Spin conditions in density-matrix bounds: NSe, (11e, 8o)

The bond length is set to 1.64 Å. H is the Coulomb Hamiltonian of 11 electrons in the 8 natural orbitals of a ²B₂ CASSCF/def2-SVP solution, with 15 inner orbitals (8 a₁, 1 a₂, 3 b₁, 3 b₂) kept full. This finite model is defined by its integrals in double precision, and its lower bounds say nothing about the continuum.

Orbitals (C2v labels; main atomic weights):
1 (a₁): mainly s (σ); Se 4s 82%, N 2s 15%
2 (a₁): σ on N; N 2s 74%, N 2p 9%
3 (b₂): π; Se 4p 69%, N 2p 31%
4 (a₁): σ; N 2p 58%, Se 4p 39%
5 (b₁): π; Se 4p 56%, N 2p 43%
6 (b₂): π*; N 2p 68%, Se 4p 31%
7 (b₁): π*; N 2p 57%, Se 4p 43%
8 (a₁): σ*; Se 4p 47%, N 2p 30%

The determinant Φ with occupations |22222100⟩ and unpaired spins up lies at −2453.8400 hartree. E is H's lowest doublet eigenvalue, in millihartree (mEh) from there, and −E will be called the correlation energy. How much does each way of imposing the spin tighten the lower bound, and can the bounds order the doublet and the quartet of this H?

Energy bounds are rounded outwards (lower ones down, upper ones up). The gaps and percentages that follow come from the printed numbers.

⟨H⟩ is linear in the one- and two-electron density matrices (the moments), so its minimum under conditions that every state obeys is a lower bound, here certified in interval arithmetic. The minimizing moments are called the optimum. With annihilators a, occupations n = a†a and their total N, ⟨B†B⟩ ≥ 0 for any linear combination B of monomials aa (D), a†a† (Q) or a†a (G). For aaa (T1) or a†aa (T2), the three-electron terms cancel in ⟨B†B + BB†⟩ ≥ 0. T2′ is ⟨B†B + CC†⟩ ≥ 0, where C is of type a†aa and B adds single annihilators to it.

Full CI (252 ²B₂ functions) gives a state Ψ with the leading weights |22222100⟩ 0.902, |22220120⟩ 0.032, |22121210⟩ 0.021, |22211111⟩ 0.014, |22112201⟩ 0.0077, |22202102⟩ 0.0055 and occupations 1.997, 1.991, 1.965, 1.961, 1.886, 1.033, 0.123, 0.043. Ψ proves E ≤ −112.400 and is numerically exact, so a lower bound's gap to that is its own slack. The lowest quartet (⁴B₁, led by |22122110⟩ 0.923, |22121120⟩ 0.048) is at most 24.676 and the lowest sextet (⁶B₁, led by |22112111⟩ 0.796, |21122111⟩ 0.122) is at most 419.7.

With only ⟨X(N − 11)⟩ = 0, for X = 1 or a†a, every spin is admitted. ⟨X(S_z − 1/2)⟩ = 0 admits every S ≥ 1/2. ⟨S²⟩ = 3/4 can also be put on spin-averaged moments. One can also fix ⟨S²⟩ together with any S_z of the doublet. In the top component, S_z = 1/2, which is Ψ's and has 6 ↑ and 5 ↓ electrons, ⟨S₋S₊⟩ = 3/4 − 1/2×3/2 = 0, so ⟨XS₊⟩ = 0 as well.

Lower bounds on E, with gaps over the correlation energy (– was not run):
imposed | moments | DQG | DQG+T1 | DQG+T1+T2′ | seconds | ⟨S²⟩ at DQG
no spin | 352 | −129.23 (15%) | −125.11 (11%) | −113.916 (1.3%) | 0.1/0.2/1.6 | 0.94
S², averaged | 352 | −127.73 (14%) | −125.07 (11%) | −113.803 (1.2%) | 0.08/0.2/1.3 | 0.75
S_z = 1/2 alone | 876 | −122.12 (8.6%) | −120.15 (6.9%) | – | 0.5/0.9 | 0.79
S², S_z = 1/2, S₊ | 876 | −121.11 (7.7%) | −119.71 (6.5%) | −113.067 (0.59%) | 0.5/0.9/7.3 | 0.75

The top component closes 43% of the averaged DQG gap.

With S_z = 1/2 alone, the DQG optimum breaks ⟨XS₊⟩ = 0 for X = a†₇↓a₇↑.
term of XS₊ | Ψ | that optimum
a†₁↑a†₇↓a₇↑a₁↓ | 0.000 | −0.001
a†₂↑a†₇↓a₇↑a₂↓ | 0.000 | 0.000
a†₃↑a†₇↓a₇↑a₃↓ | 0.003 | 0.005
a†₄↑a†₇↓a₇↑a₄↓ | 0.002 | 0.008
a†₅↑a†₇↓a₇↑a₅↓ | −0.015 | −0.013
a†₆↑a†₇↓a₇↑a₆↓ | −0.001 | 0.006
n₇↓ − n₇↑n₇↓ | 0.014 | 0.021
a†₇↓a†₈↑a₈↓a₇↑ | −0.003 | −0.007
sum | 0.000 | 0.019

Even in the top component, the DQG optimum violates T1, for example on orbitals 2 [σ on N], 5 [π] and 7 [π*]. Take B₁ = a₅↓a₂↓a₂↑ and B₂ = a₇↓a₇↑a₅↓ (braces are anticommutators).
rounded mean of | Ψ | DQG
{B₁†, B₁} = n₂↑n₂↓n₅↓ + (1−n₂↑)(1−n₂↓)(1−n₅↓) = 1 − n₂↑ − n₂↓ − n₅↓ + n₂↑n₂↓ + n₂↑n₅↓ + n₂↓n₅↓ | 0.940 | 0.936
{B₂†, B₂} = n₅↓n₇↑n₇↓ + (1−n₅↓)(1−n₇↑)(1−n₇↓) | 0.005 | 0.000
{B₁†, B₂} = [n₅↓ + (1−n₅↓)]a†₂↑a†₂↓a₇↓a₇↑ = a†₂↑a†₂↓a₇↓a₇↑ | −0.056 | −0.063
In the last column B₂ has a mean square of about zero, which by Cauchy–Schwarz leaves no room for such a cross term. For B = B₁ + 10B₂, ⟨B†B + BB†⟩ = 0.936 + 100×0.000 − 20×0.063 = −0.324, against 0.320 in Ψ. Alone, this 2×2 block gives E ≥ −121.05, closing 0.7% of the gap.

There too, the DQG optimum violates T2, for example on orbitals 5 [π] and 6, 7 [π*]. For B = a†₆↑a₇↓a₅↓, {B†, B} = n₅↓(1−n₆↑)n₇↓ + (1−n₅↓)n₆↑(1−n₇↓) = n₆↑ − n₅↓n₆↑ + n₅↓n₇↓ − n₆↑n₇↓ has the mean 0.003 in Ψ, but −0.002 in that optimum. Alone, this inequality gives E ≥ −121.08, closing 0.3% of the gap.

With averaged moments, the DQG optimum violates T1, for example on orbitals 5 [π] and 7 [π*]. For B = a₇↓a₇↑a₅↑, {B†, B} = n₅↑n₇↑n₇↓ + (1−n₅↑)(1−n₇↑)(1−n₇↓) = 1 − n₅↑ − n₇↑ − n₇↓ + n₅↑n₇↑ + n₅↑n₇↓ + n₇↑n₇↓ has the mean 0.005 in the averaged Ψ, but −0.004 in that optimum.

The quartet is bounded with averaged moments and ⟨S²⟩ = 15/4. With the top component's bounds and the two trial energies, that encloses its height above the doublet.
conditions | quartet ≥ | at least | at most
DQG | −3.1 | −3.1 − (−112.400) = 109.300 | 24.676 − (−121.11) = 145.786
DQG+T1 | 7.52 | 7.52 − (−112.400) = 119.920 | 24.676 − (−119.71) = 144.386
DQG+T1+T2′ | 16.18 | 16.18 − (−112.400) = 128.580 | 24.676 − (−113.067) = 137.743
DQG proves that the doublet is the lower of the two in these orbitals, and the last rung pins the splitting to a width of 9.163, or 6.7% of the trial energies' difference.